Ground-state bootstrap of a Fermi–Pasta–Ulam–Tsingou chain with fixed ends

On the whole of ℝ³, with ħ = 1, H = ½(p_x² + p_y² + p_z²) + V and
  V = 0.1[x³ + (y − x)³ + (z − y)³ − z³] + 0.5[x⁴ + (y − x)⁴ + (z − y)⁴ + z⁴].
Bound the ground energy E₀ on both sides.

Bounds, including derived ones, are rounded outwards (lower ones down, upper ones up). Widths, growth factors and percentages come from the printed numbers, and keep two significant digits.

Expanded, V = x⁴ − 2x³y + 3x²y² − 2xy³ + y⁴ − 2y³z + 3y²z² − 2yz³ + z⁴ + 0.3x²y − 0.3xy² + 0.3y²z − 0.3yz². The ground state is invariant under (x, y, z) → (−z, −y, −x). The partial derivatives of V are
  V_x = 4x³ − 6x²y + 6xy² − 2y³ + 0.6xy − 0.3y²
  V_y = −2x³ + 6x²y − 6xy² + 4y³ − 6y²z + 6yz² − 2z³ + 0.3x² − 0.6xy + 0.6yz − 0.3z²
  V_z = −2y³ + 6y²z − 6yz² + 4z³ + 0.3y² − 0.6yz
Stationarity, ⟨[H, O]⟩ = 0, gives
  O = xp_x: ⟨p_x²⟩ = 4⟨x⁴⟩ − 6⟨x³y⟩ + 6⟨x²y²⟩ − 2⟨xy³⟩ + 0.6⟨x²y⟩ − 0.3⟨xy²⟩
  O = yp_y: ⟨p_y²⟩ = −2⟨x³y⟩ + 6⟨x²y²⟩ − 6⟨xy³⟩ + 4⟨y⁴⟩ − 6⟨y³z⟩ + 6⟨y²z²⟩ − 2⟨yz³⟩ + 0.3⟨x²y⟩ − 0.6⟨xy²⟩ + 0.6⟨y²z⟩ − 0.3⟨yz²⟩
  O = p_x: 4⟨x³⟩ − 6⟨x²y⟩ + 6⟨xy²⟩ − 2⟨y³⟩ + 0.6⟨xy⟩ − 0.3⟨y²⟩ = 0
  O = xp_y − yp_x: −2⟨x⁴⟩ + 2⟨x³y⟩ − 2⟨xy³⟩ − 6⟨xy²z⟩ + 6⟨xyz²⟩ − 2⟨xz³⟩ + 2⟨y⁴⟩ + 0.3⟨x³⟩ − 0.6⟨x²y⟩ − 0.6⟨xy²⟩ + 0.6⟨xyz⟩ − 0.3⟨xz²⟩ + 0.3⟨y³⟩ = 0
  O = yp_z − zp_y: 2⟨x³z⟩ − 6⟨x²yz⟩ + 6⟨xy²z⟩ − 2⟨y⁴⟩ + 2⟨y³z⟩ − 2⟨yz³⟩ + 2⟨z⁴⟩ − 0.3⟨x²z⟩ + 0.6⟨xyz⟩ + 0.3⟨y³⟩ − 0.6⟨y²z⟩ − 0.6⟨yz²⟩ + 0.3⟨z³⟩ = 0
So E₀ = ⟨ε⟩, with ε = 3x⁴ − 6x³y + 9x²y² − 6xy³ + 3y⁴ − 6y³z + 9y²z² − 6yz³ + 3z⁴ + 0.75x²y − 0.75xy² + 0.75y²z − 0.75yz².

Every state has ⟨O†O⟩ ≥ 0, and the ground state also has ⟨O†[H, O]⟩ ≥ 0, as O cannot lower its energy. For O = ∂_x + W, with a polynomial W, these are ⟨P⟩ ≥ 0 and ⟨N⟩ ≥ 0, where
  P = xV_x + W² − W_x, N = ½V_xx − 2WV_x + 0.5|∇W|², and likewise in the other variables.

From below:
  O = ∂_x + 1.3x − 0.4y − 0.1z + 0.1x² + 0.1xy: P₁ = 4.01x⁴ − 5.98x³y + 6.01x²y² − 2xy³ + 0.26x³ + 0.78x²y − 0.02x²z − 0.38xy² − 0.02xyz + 1.69x² − 1.04xy − 0.26xz + 0.16y² + 0.08yz + 0.01z² − 0.2x − 0.1y − 1.3
  O = ∂_y − 0.4x + 1.4y − 0.4z + 0.1x² − 0.1xy + 0.1yz − 0.1z²: P₂ = 0.01x⁴ − 2.02x³y + 6.01x²y² + 0.02x²yz − 0.02x²z² − 6xy³ − 0.02xy²z + 0.02xyz² + 4y⁴ − 6y³z + 6.01y²z² − 2.02yz³ + 0.01z⁴ − 0.08x³ + 0.66x²y − 0.08x²z − 0.88xy² + 0.08xz² + 0.88y²z − 0.66yz² + 0.08z³ + 0.16x² − 1.12xy + 0.32xz + 1.96y² − 1.12yz + 0.16z² + 0.1x − 0.1z − 1.4
  O = ∂_z − 0.1x − 0.4y + 1.3z − 0.1yz − 0.1z²: P₃ = −2y³z + 6.01y²z² − 5.98yz³ + 4.01z⁴ + 0.02xyz + 0.02xz² + 0.38y²z − 0.78yz² − 0.26z³ + 0.01x² + 0.08xy − 0.26xz + 0.16y² − 1.04yz + 1.69z² + 0.1y + 0.2z − 1.3
  ε − 0.5P₁ − 0.5P₂ − 0.5P₃ = 0.99x⁴ − 2x³y + 2.99x²y² − 0.01x²yz + 0.01x²z² − 2xy³ + 0.01xy²z − 0.01xyz² + y⁴ − 2y³z + 2.99y²z² − 2yz³ + 0.99z⁴ − 0.09x³ + 0.03x²y + 0.05x²z − 0.12xy² − 0.05xz² + 0.12y²z − 0.03yz² + 0.09z³ − 0.93x² + 1.04xy + 0.1xz − 1.14y² + 1.04yz − 0.93z² + 0.05x − 0.05z + 2
This is 1.34 plus a sum of squares, whose exact Gram matrix has size 9.
Hence E₀ ≥ 1.34.

From above:
  O = ∂_x + 3x − 0.1y − 0.1z: N₄ = −24x⁴ + 36.8x³y + 0.8x³z − 37.2x²y² − 1.2x²yz + 13.2xy³ + 1.2xy²z − 0.4y⁴ − 0.4y³z − 3.6x²y + 1.92xy² + 0.12xyz − 0.06y³ − 0.06y²z + 6x² − 6xy + 3y² + 0.3y + 4.51
  O = ∂_y − 0.1x + 3y − 0.1z: N₅ = −0.4x⁴ + 13.2x³y − 0.4x³z − 37.2x²y² + 1.2x²yz + 36.8xy³ − 2.4xy²z + 1.2xyz² − 0.4xz³ − 24y⁴ + 36.8y³z − 37.2y²z² + 13.2yz³ − 0.4z⁴ + 0.06x³ − 1.92x²y + 0.06x²z + 3.6xy² − 0.06xz² − 3.6y²z + 1.92yz² − 0.06z³ + 3x² − 6xy + 6y² − 6yz + 3z² − 0.3x + 0.3z + 4.51
  O = ∂_z − 0.1x − 0.1y + 3z: N₆ = −0.4xy³ + 1.2xy²z − 1.2xyz² + 0.8xz³ − 0.4y⁴ + 13.2y³z − 37.2y²z² + 36.8yz³ − 24z⁴ + 0.06xy² − 0.12xyz + 0.06y³ − 1.92y²z + 3.6yz² + 3y² − 6yz + 6z² − 0.3y + 4.51
  −ε − 0.17N₄ − 0.17N₅ − 0.17N₆ − 0.01V_x + 0.01V_z = 1.148x⁴ − 2.5x³y − 0.068x³z + 3.648x²y² − 2.432xy³ − 0.068xz³ + 1.216y⁴ − 2.432y³z + 3.648y²z² − 2.5yz³ + 1.148z⁴ − 0.0502x³ + 0.2484x²y − 0.0102x²z − 0.2586xy² + 0.0102xz² + 0.2586y²z − 0.2484yz² + 0.0502z³ − 1.53x² + 2.034xy − 2.034y² + 2.034yz − 1.53z² + 0.051x − 0.051z − 2.3001
This is −3.6 plus a sum of squares, whose exact Gram matrix has size 9.
Hence E₀ ≤ 3.6.

Give weight 1 to x, y and z and weight 2 to each momentum. Both conditions, for all O up to a total weight, and stationarity, for products of two such O, form a semidefinite program in the moments. Its least and greatest ⟨H⟩ bound E₀, and its duals are checked exactly. The width between the bounds is relative to the zero-point energy, E₀ − min V ≈ 2.17.

constraints | free moments | lower | upper | width | seconds
⟨V⟩ with position moments only | 18 | −0.0001 | none | — | 0.02
weight 2, without ⟨O†[H, O]⟩ ≥ 0 | 16 | 1.53 | none | — | 0.02
weight 2 (13 operators) | 24 | 1.53 | 3.18 | 0.76 | 0.06
weight 3 (32 operators) | 68 | 2.1622 | 2.228 | 0.030 | 0.3
weight 4 (71 operators) | 135 | 2.167302 | 2.16816 | 4.0×10⁻⁴ | 4
weight 5 (140 operators) | 274 | 2.16733912 | 2.1673412 | 9.6×10⁻⁷ | 58

Trial states give E₀ ≤ 2.40 (Hartree product) and E₀ ≤ 2.16733934 (24 oscillator states a variable). The bootstrap's upper bound passes the first at weight 3.

With constraints left out at weight 3, each bound's distance from the opposite end of the best interval, [2.16733912, 2.16733934], grows by the factor in brackets:

restriction | lower | upper
momenta appear in no product | 2.153 (×2.8) | 2.96 (×13)
no O above weight 2 mixes variables | 1.94 (×44) | 2.55 (×6.3)
no O above weight 2 mixes three variables | 2.1617 (×1.1) | 2.229 (×1.0)
⟨O†[H, O]⟩ ≥ 0 only to weight 2, stationarity kept | 1.53 (×120) | 3.18 (×17)
⟨O†O⟩ only to weight 2 | 1.53 (×120) | 3.17 (×17)

The same constraints bound other means. The further columns are uncertified.

mean of | certified at weight 3 | a loose optimum at weight 2, without ⟨O†[H, O]⟩ ≥ 0 | Hartree product state
x | [−0.004, 0.019] | 0.0067 | 0.016
x² | [0.294, 0.311] | 0.43 | 0.25
y² | [0.313, 0.341] | 0.46 | 0.22
xy | [0.102, 0.118] | 0.16 | 0 within 10⁻⁴
xz | [0.041, 0.060] | 0.081 | −0.00026
x⁴ | [0.253, 0.269] | 0.19 | 0.17
p_x² | [0.950, 0.981] | 0.67 | 1.01

The covariance of x and y is in [0.102, 0.118], so they are correlated. O = 0.83x + y + 0.83z − 0.02x² − 0.01xy + 0.01yz + 0.02z² − 0.06x³ − 0.06z³ has zero mean, ⟨O[H, O]⟩ ≤ 1.1095 and ⟨O²⟩ ≥ 1.0535, so E₁ − E₀ ≤ 1.054 (diagonalization gives 1.003). A Gaussian with variances 0.24, 0.21 and 0.24, centred at (0.02, 0, −0.02), gives E₀ ≤ 2.417, above the best upper bound by 12% of the zero-point energy.